The dipole moment μ_z of iodine monochloride from energy bounds alone

Iodine monochloride, ICl, has a bond of 2.35 Å, with z pointing from I to Cl. Ĥ is the Coulomb Hamiltonian of 10 electrons (32 more are frozen) in 8 orbitals: 9σ² 4π⁴ 5π⁴ of Hartree–Fock (RHF) in def2-TZVP (whose core potential replaces a further 28 electrons, not counted in the labels), and the span of their 3 most occupied MP2 natural virtuals. Its rounded integrals define a finite-basis problem, not the continuum one. Energies are in mEh, with totals counted from E(RHF) = −756.165 Eh. The Fock levels are 9σ −527, 4π −507, 5π −389, 10σ 73 and 6π 464. Percentages are uncertified weights of vectors in excitations i → a of the RHF determinant (only the largest are listed).

ψ is the lowest of 326 ¹A₁ states (in C₂v), and A is the dipole moment μ_z, Σqz over all charges q, about the centre of nuclear charge (in D). Operators are projected on these states. Enclose ⟨A⟩ in ψ from the concavity of the lowest energy of Ĥ + λA, using a sharp floor under the second level and these trial states, found anew at each λ in fixed orbitals: configuration interaction truncated by excitation rank. Bounds are rounded outwards. Widths are taken from the printed bounds; other table entries, intermediate steps and diagnostics use unrounded values.

As exceptions, the worked example's bounds on ⟨A⟩, its δ, each λ* and ratios quoted in the text come from the printed numbers. The Ritz bound U is rounded up, and Temple's L down.

Shell by shell, RHF gives 28.460 (frozen electrons) − 2×3.831 (9σ) − 4×6.396 (4π) + 4×0.838 (5π) ≈ −1.4. A's spectrum lies between A₋ = −42 and A₊ = 30.9. With ψ as a trial state, the lowest ¹A₁ level of Ĥ + λ(A + 1.4) obeys E₀(λ) ≤ E₀(0) + λ(⟨A⟩ + 1.4). So ⟨A⟩ is enclosed by a Ritz bound U ≥ E₀(0) and Temple's L = E − σ²/(β − E) ≤ E₀(±λ), where E and σ are a trial state's mean energy and spread. β is the second level (at λ = 0, 63% 5π² → 10σ²) rounded down, and is proved by an untimed Cholesky factorization after lifting the lowest state. λ is in mEh per D.

CISDT (127 functions) has U = −44.33. At λ = 10, L = −53.830 − 40.897²/(306 + 53.830) ≈ −58.48, so ⟨A⟩ ≥ −1.4 + (−58.48 + 44.33)/10 ≈ −2.9. At λ = −10, L = −55.642 − 49.041²/(292 + 55.642) ≈ −62.6, so ⟨A⟩ ≤ −1.4 + (−44.33 + 62.56)/10 ≈ 0.5.
λ | E | σ | β | L | ⟨A⟩
−50 | −304.15 | 41.1 | −47 | −310.73 | ≤ 4.0
−20 | −87.64 | 43.2 | 256 | −93.07 | ≤ 1.1
−10 | −55.64 | 49.0 | 292 | −62.56 | ≤ 0.5
−5 | −47.39 | 49.7 | 303 | −54.45 | ≤ 0.7
−2 | −44.93 | 49.2 | 307 | −51.82 | ≤ 2.4
0 | −44.33 | 48.5 | 309 | −51.00 | –
2 | −44.57 | 47.5 | 311 | −50.93 | ≥ −4.7
5 | −46.49 | 45.5 | 311 | −52.28 | ≥ −3.0
10 | −53.83 | 40.9 | 306 | −58.48 | ≥ −2.9
20 | −83.89 | 29.9 | 270 | −86.42 | ≥ −3.6
50 | −292.19 | 51.6 | 6 | −301.14 | ≥ −6.6

Summed over excited states, the uncertified curvature −E₀″(0) is χ = 2×3.43²/412 (83% 9σ → 10σ) + 2×4.87²/655 (49% 5π → 6π) + 2×3.79²/677 (42% 4π² → 10σ²) + 2×3.10²/761 (85% 4π → 6π) + … ≈ 0.205. If the uncertainty δ = U − L(0) = 6.67 and χ stayed constant, ±λ would give a width of 2δ/λ + χλ, which is least, 3.3, at λ* = √(13.34/0.205) ≈ 8.1. Of the actual 3.4, rounding aside, about 63% comes from curvature, 30% from the errors of L and the rest from the error of U.

For each trial space, trying round λ in a range set by λ*, the excitation gap and A's spread, and with the width in units of 0.142, the distance from RHF's −1.435 to the uncertified true −1.293:
trial | dimension | ms each | δ | λ* | best λ tried | lower | upper | width
RHF | 1 | <0.1 | 180 | 42 | ±20 | −19 | 18 | 260
CISD | 43 | 0.2 | 9.9 | 9.8 | ±10 | −3.9 | 1.0 | 35
CISDT | 127 | 0.5 | 6.7 | 8.1 | ±10 | −2.9 | 0.5 | 24
CISDTQ | 249 | 2 | 0.25 | 1.6 | ±2 | −1.65 | −0.97 | 4.8
CISDTQ5 | 308 | 3 | 0.028 | 0.52 | ±0.5 | −1.40 | −1.18 | 1.5

From CISDT to CISDTQ5, δ shrinks 240-fold and the width 15-fold. The RHF value, −1.435, is first excluded by CISDTQ5, and that proves that correlation in this space raises ⟨A⟩ by 0.03 to 0.26 D. ⟨A⟩ is negative, as CISDTQ is the first to prove, so that the Cl end is the negative one. Of the uncertified shift, 0.142, changes of occupation (chiefly 9σ −0.046, 4π −0.014, 5π −0.018, 10σ +0.047 and 6π +0.031) supply 0.023. The other 0.119 is off-diagonal, A_pq times the density matrix, with its largest terms from 5π–6π (4×3.05×(−0.0117) ≈ −0.14), 9σ–10σ (2×5.13×0.0133 ≈ 0.14) and 4π–5π (4×4.29×0.00417 ≈ 0.072).

Varying I–Cl, with new orbitals, CISDTQ5 gives:
I–Cl | RHF value | β − U | δ | λ | lower | upper
2.00 Å | −0.3 | 504 | 0.020 | ±0.5 | −0.40 | −0.23
2.35 Å | −1.44 | 354 | 0.028 | ±0.5 | −1.40 | −1.18
2.70 Å | −2.37 | 204 | 0.053 | ±0.5 | −2.03 | −1.68
3.20 Å | −3.46 | 81 | 0.24 | ±1 | −2.08 | −1.31

So ⟨A⟩ falls at each step up to 2.70 Å.